Closed-walk bounds for the Γ-matrix Kitaev model on a 4/9-depleted body-centred cubic lattice, K = (2, 3, 1)

Spins 3/2, each with five anticommuting Hermitian matrices Γ that square to 1, sit on an infinite body-centred cubic lattice with 4/9 of its sites removed. Its 3D cell has five sites (A1, A2, B1, B2, C), and B1(1,0,0) is B1 shifted by (1,0,0) cells. Each cell's nine bonds form three symmetry classes:
class 1, K₁ = 2: A1–B1, A1–B1(1,0,0), A1–B1(0,−1,0), A2–B2, A2–B2(−1,0,0), A2–B2(0,1,0) (making sheets)
class 2, K₂ = 3: A1–C(0,0,−1), A2–C (making three-site paths)
class 3, K₃ = 1: A1–A2 (making dimers)
A site uses a different Γ for each of its bonds in H = Σ K ΓᵢΓⱼ. Bound the ground-state energy per site, e, without assuming a flux sector.

Bounds are rounded outwards (lower ones down, upper ones up), and any percentage after “over” down. Gaps come from the printed bounds.

Kitaev's mapping turns H into free Majorana fermions with conserved bond signs uᵢⱼ = −uⱼᵢ = ±1. For the best signs, e = −⟨|ε|⟩/2, averaged over the eigenvalues ε of Mᵢⱼ = iKuᵢⱼ. Row sums show |ε| ≤ 10. The moments μₙ = ⟨εⁿ⟩ count closed walks, and odd loops cancel against their reverses. Let w₁, w₂, w₃, w₄ be the mean product of iu around these loops, from −1 (π flux) to 1:
w₁: A1–B1–A1(0,1,0)–B1(1,1,0)–A1(1,1,0)–B1(1,0,0), two hexagons a cell
w₂: A1–A2–B2–A2(1,0,0)–A1(1,0,0)–B1(1,0,0), three hexagons a cell
w₃: A1–B1(1,0,0)–A1(1,0,0)–C(1,0,−1)–A2(1,0,−1)–B2(0,0,−1)–A2(0,0,−1)–C(0,0,−1), three octagons a cell
w₄: A1–A2–B2(−1,0,0)–A2(−1,0,0)–B2(−1,1,0)–A2(0,1,0)–A1(0,1,0)–B1, six octagons a cell
With ΣK² = 22 at A1, 12 at B1 and 18 at C,
  μ₂ = 86/5
  μ₄ = 2642/5
  μ₆ = 18700 + (1536/5)w₁ + (576/5)w₂
  μ₈ = 712234 + (159744/5)w₁ + (72192/5)w₂ + (62208/5)w₃ + (6144/5)w₄
  μ₁₀ = 142025396/5 + 2331648w₁ + 1194432w₂ + 1492992w₃ + 184320w₄ + 210816v
where −1 ≤ v ≤ 1 averages the 48 further loops a cell that 10 steps can trace.

Per cell, M maps the amplitudes of three B and C sites onto only two A sites, so 1/5 of the modes are zero in every sector. Leaving those out makes μ₀ = 4/5. Cauchy–Schwarz gives e ≥ −√(μ₀μ₂)/2 ≥ −1.8548. An even polynomial that touches t = |ε| from above at 3 and 6 uses more:
  32076 + 6075t² − 108t⁴ + t⁶ − 26244t = (t − 3)²(t − 6)²(99 + 18t + t²) ≥ 0.
Averaging gives 26244⟨|ε|⟩ ≤ 458918/5 + (1536/5)w₁ + (576/5)w₂, which is at most 92206, at w₁ = 1 and w₂ = 1. So e ≥ −46103/26244 > −1.7568.

For a trial sector, take u = 1 along each bond as listed, but −1 on A1–B1, A2–B2, A1(0,0,1)–B1(0,−1,1) and A2(0,0,1)–B2(0,1,1), repeated by (1,0,0), (0,1,0) and (0,0,2). Then w₁ = 1, w₂ = 1, w₃ = −1/3 and w₄ = 1, and this sector has μ₄ = 2642/5 and μ₆ = 95612/5. Hölder's inequality gives e ≤ −√(μ₂³/μ₄)/2 ≤ −1.5516, and polynomials under |ε| of degree 8, 12 and 32 give −1.6847, −1.7226 and −1.7407. An uncertified band sum is −1.7409.

Any even polynomial above |ε| on [0, 10] bounds e from below once every loop is given its worst flux. A linear program picks one of each degree, and Sturm's theorem checks it. The last two columns describe the uncertified optimum, and like the gap they use the loop relations.
degree | loop types | e ≥ | with loop relations | relative gap to −1.7407 | touches at t | w₁, w₂, w₃, w₄
2 | 0 | −1.8548 | −1.8548 | 6.6% | 4.6 | –
4 | 0 | −1.8128 | −1.8128 | 4.1% | 4.4, 10.0 | –
6 | 2 | −1.7555 | −1.7555 | 0.85% | 3.2, 6.2 | 1, 1
8 | 4 | −1.7533 | −1.7530 | 0.71% | 3.1, 6.1, 10.0 | 1, 1, −1, 1
10 | 12 | −1.7510 | −1.7442 | 0.20% | 2.6, 5.1, 6.8 | 1, 1, −0.33, 1
12 | 35 | −1.7510 | −1.7436 | 0.17% | 2.6, 5.0, 6.7, 10.0 | 1, 1, −0.33, 1
14 | 136 | −1.7510 | −1.7419 | 0.069% | 2.4, 4.2, 5.9, 6.9 | 1, 0.35, −0.33, 0.35
Loops of types 1 and 2 merge into one of type 4, whose sign is their product. That relation requires w₁ + w₂ − w₄ ≤ 1. Without the relations, the optimum at degree 8 has w₁ = 1, w₂ = 1 and w₄ = −1, which makes the left side 3.

The best lower bound is the table's entry for degree 14 with loop relations, from a separate polynomial that isn't printed. So −1.7419 ≤ e ≤ −1.7407. At degree 14 with the loop relations, w₁ ≤ 0.05 would force e ≥ −1.7406, so over 52% of those hexagons have zero flux; and w₂ ≤ −0.53 would force e ≥ −1.7406, so over 23% of those hexagons have zero flux; and w₃ ≥ −0.1 would force e ≥ −1.7406, so over 55% of those octagons have π flux; and w₃ ≤ −0.65 would force e ≥ −1.7406, so over 17% of those octagons have zero flux. The 0.0012 between the bounds is too wide for this energy argument to fix the sign of w₂. Only w₁, w₂ and w₃ were tested in this way.